Frustrating spins 2 and 7/2 on a triangle with a dangling site

Sites 1, 2, 3 have spin s = 7/2; site 4 has spin s = 2. H = Σ J Sᵢ·Sⱼ over 4 bonds:
J = 2 on 3–4
J = 1 on 1–2, 2–3
J = x on 1–3
As x rises from 0, bound the first point x* at which the ground state's total spin changes.

Bounds are rounded outwards (lower ones down, upper ones up), and the intercepts and slopes of the states' lines are rounded up. Percentages come from the printed bounds.

Write H = A + xB. For x ≤ 0, Lieb–Mattis applies to the sublattices {1,3} and {2,4}, of spins 2×7/2 = 7 and 7/2 + 2 = 11/2, so S = 3/2. Let E be the lowest energy with S = 3/2, and F that of the other 12 sectors. Certified diagonalization (<0.1 s) gives, at x = 0:
S | multiplets | energy ≥ | slope ⟨B⟩ ≤
1/2 | 10 | −40.452 | 4.030
3/2 | 20 | −45.075 | 11.455
5/2 | 27 | −42.840 | 11.127
7/2 | 31 | −39.652 | 10.767
9/2 | 32 | −35.474 | 10.421
The 8 sectors left out have energy ≥ −30.272.

Split B into solvable pieces:
  S₁·S₃ ≥ −(7/2)×(7/2 + 1) = −15.75
So B ≥ −15.75. By Weyl, F ≥ −42.84 − 15.75x while E's state at x = 0 gives E ≤ −45.074 + 11.455x, so x* ≥ 2.234/27.205 ≥ 0.0821.

E and F are concave, so they lie above their chords and below their states' lines ⟨A⟩ + x⟨B⟩. The spin holds while one of E's lines is under F's chords, and has changed once one of F's lines is under E's chords. A coarse scan first finds the spin changed at x = 1.5, so start there.
x = 1.5: E ≥ −43.541 with line −28.369 − 10.113x, and F ≥ −43.552 (S = 5/2) with line −26.932 − 11.079x.
  −45.074 + 11.455x minus F's chord is −2.234 at 0 and 15.6605 at 1.5, so x* ≥ 1.5×2.234/17.8945 ≥ 0.18.
  −26.932 − 11.079x minus E's chord is 18.143 at 0 and −0.0095 at 1.5, so x* ≤ 1.5×18.143/18.1525 ≤ 1.50.
x = 1: E ≥ −39.351 with line −33.282 − 6.067x, and F ≥ −39.093 (S = 1/2) with line −34.823 − 4.269x.
  −45.074 + 11.455x minus F's chord is −2.234 at 0 and 5.474 at 1, so x* ≥ 1×2.234/7.708 ≥ 0.28.
x = 0.5: E ≥ −39.702 with line −44.275 + 9.149x, and F ≥ −38.768 (S = 1/2) with line −39.918 + 2.304x.
  [0, 0.5] is safe: at worst, at 0.5, −39.700 < −38.768.
  −44.275 + 9.149x minus F's chord is −0.9325 at 0.5 and 3.967 at 1, so x* ≥ 0.5 + 0.5×0.9325/4.8995 ≥ 0.59.
x = 0.8: E ≥ −38.475 with line −36.758 − 2.144x, and F ≥ −38.53 (S = 1/2) with line −37.542 − 1.233x.
  −44.275 + 9.149x minus F's chord is −0.9325 at 0.5 and 1.5742 at 0.8, so x* ≥ 0.5 + 0.3×0.9325/2.5067 ≥ 0.61.
  −37.542 − 1.233x minus E's chord is 1.5435 at 0.5 and −0.0534 at 0.8, so x* ≤ 0.5 + 0.3×1.5435/1.5969 ≤ 0.79.
x = 0.7: E ≥ −38.4457 with line −39.7983 + 1.9325x, and F ≥ −38.4843 (S = 1/2) with line −38.6892 + 0.2929x.
  −39.7983 + 1.9325x minus F's chord is −0.06405 at 0.5 and 0.03875 at 0.7, so x* ≥ 0.5 + 0.2×0.06405/0.1028 ≥ 0.624.
  −38.6892 + 0.2929x minus E's chord is 1.15925 at 0.5 and −0.03847 at 0.7, so x* ≤ 0.5 + 0.2×1.15925/1.19772 ≤ 0.694.
x = 0.65: E ≥ −38.6072 with line −41.5439 + 4.5183x, and F ≥ −38.5153 (S = 1/2) with line −39.1206 + 0.9315x.
  [0.5, 0.65] is safe: at worst, at 0.65, −38.607 < −38.516.
  −41.5439 + 4.5183x minus F's chord is −0.091705 at 0.65 and 0.10321 at 0.7, so x* ≥ 0.65 + 0.05×0.091705/0.194915 ≥ 0.673.
  −38.6892 + 0.2929x minus E's chord is 0.108385 at 0.65 and −0.03847 at 0.7, so x* ≤ 0.65 + 0.05×0.108385/0.146855 ≤ 0.687.
x = 0.68: E ≥ −38.4947 with line −40.5142 + 2.9701x, and F ≥ −38.4928 (S = 1/2) with line −38.8735 + 0.56x.
  [0.65, 0.68] is safe: at worst, at 0.68, −38.494 < −38.493.
  −40.5142 + 2.9701x minus F's chord is −0.001732 at 0.68 and 0.04917 at 0.7, so x* ≥ 0.68 + 0.02×0.001732/0.050902 ≥ 0.6806.
  −38.8735 + 0.56x minus E's chord is 0.002 at 0.68 and −0.0358 at 0.7, so x* ≤ 0.68 + 0.02×0.002/0.0378 ≤ 0.6811.

So 0.6806 ≤ x* ≤ 0.6811. The width is 0.073% of the lower end, and Weyl's bound reached 12% of that end. To first order in x, S = 1/2 would cross at (−40.452 + 45.075)/(11.455 − 4.03) ≈ 0.623. Classical spins start to cant near 0.500. Further diagonalization finds a ground state with S = 1/2 at x = 0.683; S = 3/2 at x = 1; S = 5/2 at x = 1.5, 2, 3, 5 and 10.